Slicing a valley into transverse oscillators

(a) A particle in two dimensions has H = −∇² + V with V = 2x⁴ − x² + (x²/2 + 2)²(y − x/2)² (ħ²/2m = 1). E₀ is its lowest energy. Bound E₀ from below by solving for y at fixed x, and from above by a trial state.
(b) As in (a), with V = 2x⁴ − x² + (3x² + 2)²(y − x/2)².
(c) As in (a), with V = 2x⁴ − x² + (4x² + 2)²(y − x/2)².

Bounds are rounded outwards (lower ones down, upper ones up). Gaps and percentages come from the rounded numbers as printed.

(a) At fixed x the y oscillator has energy at least x²/2 + 2. So E₀ is at least the lowest level of a particle on the line, for which now V = 2x⁴ − x²/2 + 2. Its ground state is even, so work on x > 0. For real W(x), integrating ‖ψ′ + Wψ‖² by parts gives H = A†A + U, with A = d/dx + W and U = V + W′ − W² (W(0) = 0 leaves no boundary term). As A†A ≥ 0, E₀ ≥ inf U, and a number lies under U if the difference can be written with no negative term.

With W = ax, U = 2x⁴ − (a² + 1/2)x² + a + 2, and inf U is largest near a = 1.13. For W = x,
  W′ = 1 and W² = x²
  U = 2x⁴ − 3x²/2 + 3
  U − 87/32 = 2x⁴ − 3x²/2 + 9/32 = 2(x² − 3/8)² ≥ 0
so E₀ ≥ 87/32 > 2.71.

With W = bx² + ax, U = (2 − b²)x⁴ − 2abx³ − (a² + 1/2)x² + 2bx + a + 2, and inf U is largest near a = 1.03 and b = 0.554. For W = x²/2 + x,
  W′ = x + 1 and W² = x⁴/4 + x³ + x²
  U = 7x⁴/4 − x³ − 3x²/2 + x + 3
  U − 3 = 7x⁴/4 − x³ − 3x²/2 + x = x(x − 2/3)²(7x/4 + 1/3) + x(x − 11/12)² + 5x/432 ≥ 0
so E₀ ≥ 3.

Upper bound, in the plane. Under ψ², let x and y − κx/2 be independent Gaussians with variances α and β, and means 0. The Gaussian has ⟨H⟩ = 1/(4α) + 1/(4β) + κ²/(16β) + 6α² − α + β(3α²/4 + 2α + 4) + (1 − κ)²(15α³/16 + 3α²/2 + α), and α = 7/24, β = 1/4 and κ = 2/3 give E₀ ≤ 6/7 + 1 + 1/9 + 7/32 + 3569/3072 + 32627/663552 < 3.40.

So 3.00 ≤ E₀ ≤ 3.40, a gap of 11% of the zero-point energy (3.48). Numerically (uncertified) E₀ ≈ 3.356. On the same scale the lower bounds 2.71 and 3.00 miss it by 19% and 10%, and the upper by 1.3%. The problem on the line has its level near 3.188, so slicing causes 47% of the best lower bound's miss.

(b) At fixed x the y oscillator has energy at least 3x² + 2. So E₀ is at least the lowest level of a particle on the line, for which now V = 2x⁴ + 2x² + 2.

With W = ax, U = 2x⁴ + (2 − a²)x² + a + 2, and inf U is largest near a = 1.77. For W = 5x/3,
  W′ = 5/3 and W² = 25x²/9
  U = 2x⁴ − 7x²/9 + 11/3
  U − 269/75 = 2x⁴ − 7x²/9 + 2/25 = 2(x² − 1/5)² + x²/45 ≥ 0
so E₀ ≥ 269/75 > 3.58.

With W = bx² + ax, U = (2 − b²)x⁴ − 2abx³ + (2 − a²)x² + 2bx + a + 2, and inf U is largest near a = 1.75 and b = 0.353. For W = x²/4 + 7x/4,
  W′ = x/2 + 7/4 and W² = x⁴/16 + 7x³/8 + 49x²/16
  U = 31x⁴/16 − 7x³/8 − 17x²/16 + x/2 + 15/4
  U − 896/243 = 31x⁴/16 − 7x³/8 − 17x²/16 + x/2 + 61/972 = (x − 2/3)²(31x²/16 + 223x/144 + 61/432) + 23x³/144 ≥ 0
so E₀ ≥ 896/243 > 3.68.

Upper bound, in the plane. The Gaussian has ⟨H⟩ = 1/(4α) + 1/(4β) + κ²/(16β) + 6α² − α + β(27α² + 12α + 4) + (1 − κ)²(135α³/4 + 9α² + α), and α = 1/5, β = 1/5 and κ = 4/5 give E₀ ≤ 5/4 + 5/4 + 1/5 + 1/25 + 187/125 + 83/2500 = 10673/2500 < 4.27.

So 3.68 ≤ E₀ ≤ 4.27, a gap of 14% of the zero-point energy (4.27). Numerically (uncertified) E₀ ≈ 4.144. On the same scale the lower bounds 3.58 and 3.68 miss it by 13% and 11%, and the upper by 3.0%. The problem on the line has its level near 3.853, so slicing causes 63% of the best lower bound's miss.

(c) At fixed x the y oscillator has energy at least 4x² + 2. So E₀ is at least the lowest level of a particle on the line, for which now V = 2x⁴ + 3x² + 2.

With W = ax, U = 2x⁴ + (3 − a²)x² + a + 2, and inf U is largest near a = 2.00. For W = 2x,
  W′ = 2 and W² = 4x²
  U = 2x⁴ − x² + 4
  U − 31/8 = 2x⁴ − x² + 1/8 = 2(x² − 1/4)² ≥ 0
so E₀ ≥ 31/8 > 3.87.

With W = bx² + ax, U = (2 − b²)x⁴ − 2abx³ + (3 − a²)x² + 2bx + a + 2, and inf U is largest near a = 1.99 and b = 0.307. For W = x²/3 + 2x,
  W′ = 2x/3 + 2 and W² = x⁴/9 + 4x³/3 + 4x²
  U = 17x⁴/9 − 4x³/3 − x² + 2x/3 + 4
  U − 253/64 = 17x⁴/9 − 4x³/3 − x² + 2x/3 + 3/64 = x(x − 3/4)²(17x/9 + 3/2) + (3/16)(x − 1/2)² + x/96 ≥ 0
so E₀ ≥ 253/64 > 3.95.

Upper bound, in the plane. The Gaussian has ⟨H⟩ = 1/(4α) + 1/(4β) + κ²/(16β) + 6α² − α + β(48α² + 16α + 4) + (1 − κ)²(60α³ + 12α² + α), and α = 1/6, β = 1/6 and κ = 2/3 give E₀ ≤ 3/2 + 3/2 + 1/6 + 4/3 + 7/81 = 743/162 < 4.59.

So 3.95 ≤ E₀ ≤ 4.59, a gap of 14% of the zero-point energy (4.53). Numerically (uncertified) E₀ ≈ 4.408. On the same scale the lower bounds 3.87 and 3.95 miss it by 12% and 10%, and the upper by 4.0%. The problem on the line has its level near 4.077, so slicing causes 72% of the best lower bound's miss.